Diffusion coefficient of an exclusion process with neighbour-dependent hopping

Each site of an infinite chain is empty (0) or holds a particle (1). Strings of adjacent sites change at these rates:
0100 ⇌ 0010: 1 both ways
0101 ⇌ 0011: 4 both ways
1100 ⇌ 1010: 4 both ways
1101 ⇌ 1011: 1 both ways
In equilibrium the sites are independent, and 0, 1 have probabilities 1/4, 3/4. Particles are conserved, so there is no gap: if nothing else is conserved, hydrodynamics predicts that a wave of small wave number k relaxes at the rate Dk². Bound the Green–Kubo coefficient D.

Bounds are rounded outwards (lower ones down, upper ones up). Percentages come from the printed bounds, and the one after “at least” is rounded down.

The density is 3/4, and the particle number's variance per site is χ = 3/16. By the Varadhan–Spohn formula, Dχ is the infimum of ΣPc(d + δG)². The sum is over the forward moves, of probability P, rate c and particle displacement d, and δG is the change in any weighted count G of local patterns. G = 0 gives Dχ ≤ (3/256) + (9/256)(4) + (9/256)(4) + (27/256) = 51/128, so D ≤ 17/8.

Upper bounds. Let N count a pattern, with * for any site. Scaling one count optimally removes b²/A, where b = ΣPc·d·δG and A = ΣPc·δG². For G = N(1*11) − N(11*1), the flux Pc, in units of 1/32768, splits by (d, δG) as (1, −1): 3780, (1, 0): 8223, (1, 1): 918, (1, 2): 135. The distinct gains from a pattern of up to 4 sites that contains no 0, alone or less its mirror image:
G | b | A | D ≤
N(1*11) | −81/2048 | 1107/8192 | 2.064
N(1*11) − N(11*1) | −81/1024 | 0.1599 | 1.917

Lower bounds. Take other reversible rates a, of either sign, on the same moves, such that forward minus backward rates in a window equal h(window less its last site) − h(window less its first). Then ΣPa·δG = 0 for every G, and Cauchy–Schwarz gives Dχ ≥ (ΣPad)²/Σ(Pa²/c).
With each rule padded to 4 sites, take a = 4 for 0100→0010, 3 for 0101→0011, 3 for 1100→1010, 2 for 1101→1011. Then h = 4[*1*] − [*11] + [1*1] − [11*], where brackets test a pattern. So Dχ ≥ (15/32)²/(393/512), and D ≥ 200/131.
With each rule padded to 6 sites, take a = −1 for 001000→000100, 4 for 001001→000101, 4 for 101000→100100, 9 for 101001→100101, 5 for 001010→000110, 4 for 001011→000111, 10 for 101010→100110, 9 for 101011→100111, 5 for 011000→010100, 10 for 011001→010101, 4 for 111000→110100, 9 for 111001→110101, 5 for 011010→010110, 4 for 011011→010111, 4 for 111010→110110, 3 for 111011→110111. Then h = −[**1**] + 5[**1*1] + 6[**11*] − 6[**111] − 5[*1**1] − [*1*1*] + 6[*1*11] + 6[*11**] − 6[*111*] − 5[1**1*] + 5[1*1**] + 6[11*1*] − 6[111**]. So Dχ ≥ (129/128)²/(12891/4096), and D ≥ 1.721.

Optimizing over all patterns, or all such rates, within a window:
sites | independent choices of a | D ≥ | D ≤ | seconds
2 | – | – | 2.125 | <0.01
3 | – | – | 2.125 | <0.01
4 | 2 | 1.529 | 1.917 | <0.01
5 | – | – | 1.915 | 0.01
6 | 4 | 1.721 | 1.9075 | 0.05
7 | – | – | 1.9070 | 0.2
8 | 10 | 1.889 | 1.9065 | 0.9
10 | 32 | 1.9015 | – | 2

So 1.9015 ≤ D ≤ 1.9065, a width of 0.26% of the upper bound. The uncorrelated estimate G = 0 is too high by at least 11%. With the same rates at other densities (a on 8 sites, G on 7):
density | bound from G = 0 | D ≥ | D ≤
1/4 | 2.125 | 1.889 | 1.907
1/2 | 2.500 | 2.079 | 2.120
9/10 | 1.540 | 1.485 | 1.489
27/28 | 1.207 | 1.198 | 1.199